A parabolic quantum dot with Dresselhaus coupling and an exchange field

An electron in the continuum plane has H = ½π² + ½r² + (1/3)(σ_xπ_x − σ_yπ_y) + ½σ_z, with π = p, Pauli matrices σ and ħ = m = e = 1. Enclose E, the lowest level with J = L_z − σ_z/2 = −3/2.

Bounds, including intermediate ones, are rounded outwards (lower ones down, upper ones up). Relative gaps come from the printed numbers.

With n₊ and n₋ circular quanta, L_z = n₊ − n₋ and the energy is 1 + n₊ + n₋ + ½σ_z. The coupling raises n₊ while turning ↓ to ↑, with the squared element (1/9)(n₊ + 1), and raises n₋ while turning ↑ to ↓, with (1/9)(n₋ + 1). The sector is a chain with energies aᵢ and bonds bᵢ from i to i + 1:
i | n₊, n₋, spin | aᵢ | bᵢ²
0 | 0, 1, ↑ | 2.5 | 2/9
1 | 0, 2, ↓ | 2.5 | 1/9
2 | 1, 2, ↑ | 4.5 | 1/3
3 | 1, 3, ↓ | 4.5 | 2/9
4 | 2, 3, ↑ | 6.5 | 4/9
5 | 2, 4, ↓ | 6.5 | 1/3
6 | 3, 4, ↑ | 8.5 | 5/9
7 | 3, 5, ↓ | 8.5 | 4/9

Read as a gauge field, the coupling costs 1/9, and the diamagnetic inequality gives H ≥ 1 − 1/9 − 0.5 = 7/18.

Cutting the chain gives upper bounds. For lower bounds, Cauchy–Schwarz trades each bond b of the tail for shifts −w and −b²/w of its two sites. If the tail then stays above ε, there are at most as many levels below ε as negative pivots dᵢ = aᵢ − ε − bᵢ²/dᵢ₊₁.

Keep 3 sites, with w alternating between 0.14 and 0.056 from b₂ on. Site 3 becomes 4.5 − 0.056 − (1/3)/0.14 ≥ 2.0630, and site 4 becomes 6.5 − 0.14 − (2/9)/0.056 ≥ 2.3917. Every two sites these rise by 1.2 and 0.016. At ε = 2.0044:
  d₂ = 2.4956 − 0.14 ≈ 2.3556
  d₁ = 0.4956 − (1/9)/2.3556 ≈ 0.448431
  d₀ = 0.4956 − (2/9)/0.448431 ≈ 0.000045
With no negative pivots, E ≥ 2.0044. The plain cut at ε = 2.0058 has
  d₂ = 2.4942
  d₁ = 0.4942 − (1/9)/2.4942 ≈ 0.4496522
  d₀ = 0.4942 − (2/9)/0.4496522 ≈ −0.0000091
With one negative pivot, E ≤ 2.0058.

Keep 6 sites, with w alternating between 0.056 and 0.087 from b₅ on. Site 6 becomes 8.5 − 0.087 − (1/3)/0.056 ≥ 2.4606190476, and site 7 becomes 8.5 − 0.056 − (5/9)/0.087 ≥ 2.0583039591. Every two sites these rise by 0.016 and 0.72. At ε = 2.0044592797:
  d₅ = 4.4955407203 − 0.056 ≈ 4.4395407
  d₄ = 4.4955407203 − (4/9)/4.4395407 ≈ 4.39543026
  d₃ = 2.4955407203 − (2/9)/4.39543026 ≈ 2.444983162
  d₂ = 2.4955407203 − (1/3)/2.444983162 ≈ 2.3592071297
  d₁ = 0.4955407203 − (1/9)/2.3592071297 ≈ 0.44844391828
  d₀ = 0.4955407203 − (2/9)/0.44844391828 ≈ 0.00000000013
With no negative pivots, E ≥ 2.0044592797. The plain cut at ε = 2.0044592881 has
  d₅ = 4.4955407119
  d₄ = 4.4955407119 − (4/9)/4.4955407 ≈ 4.39667731
  d₃ = 2.4955407119 − (2/9)/4.39667731 ≈ 2.4449974933
  d₂ = 2.4955407119 − (1/3)/2.4449974933 ≈ 2.35920792046
  d₁ = 0.4955407119 − (1/9)/2.35920792046 ≈ 0.448443925666
  d₀ = 0.4955407119 − (2/9)/0.448443925666 ≈ −0.00000000011
With one negative pivot, E ≤ 2.0044592881.

In exact arithmetic, with gaps relative to the oscillator energy 1:
sites | first w | lower | upper | relative gap | seconds
1 | 0.5 | 1.99 | 2.51 | 0.52 | 0.04
2 | 0.056 | 1.999 | 2.029 | 0.030 | 0.04
3 | 0.14 | 2.0044 | 2.0058 | 0.0014 | 0.04
4 | 0.056 | 2.004456 | 2.004488 | 3.2e-5 | 0.04
5 | 0.11 | 2.00445921 | 2.00445994 | 7.3e-7 | 0.05
6 | 0.056 | 2.0044592797 | 2.0044592881 | 8.4e-9 | 0.06

The eigenstate's weights on sites 0 to 5 are about 0.4698, 0.5192, 0.0104, 5.8e-4, 6.6e-6 and 1.5e-7 (uncertified). They give ⟨σ_z⟩ ≈ −0.040.

The lowest level at six values of J:
J | without the coupling | lower | upper
3/2 | 1.5 | 1.39177 | 1.39178
1/2 | 0.5 | 0.44444 | 0.44445
−1/2 | 1.5 | 1.14120 | 1.14121
−3/2 | 2.5 | 2.00445 | 2.00446
−5/2 | 3.5 | 2.89930 | 2.89931
−7/2 | 4.5 | 3.81054 | 3.81055
Of these, J = 1/2 is the lowest. Any other J has n₊ ≥ 2 or n₋ ≥ 4, so its quanta carry at least 2. Completing squares with a share 0.25 of that energy absorbs the coupling, and leaves at least 1 + 0.75·2 + min(−0.5 − (1/9)/0.25, 0.5 − (1/9)/0.25) ≥ 1.555, so J = 1/2 is the ground state.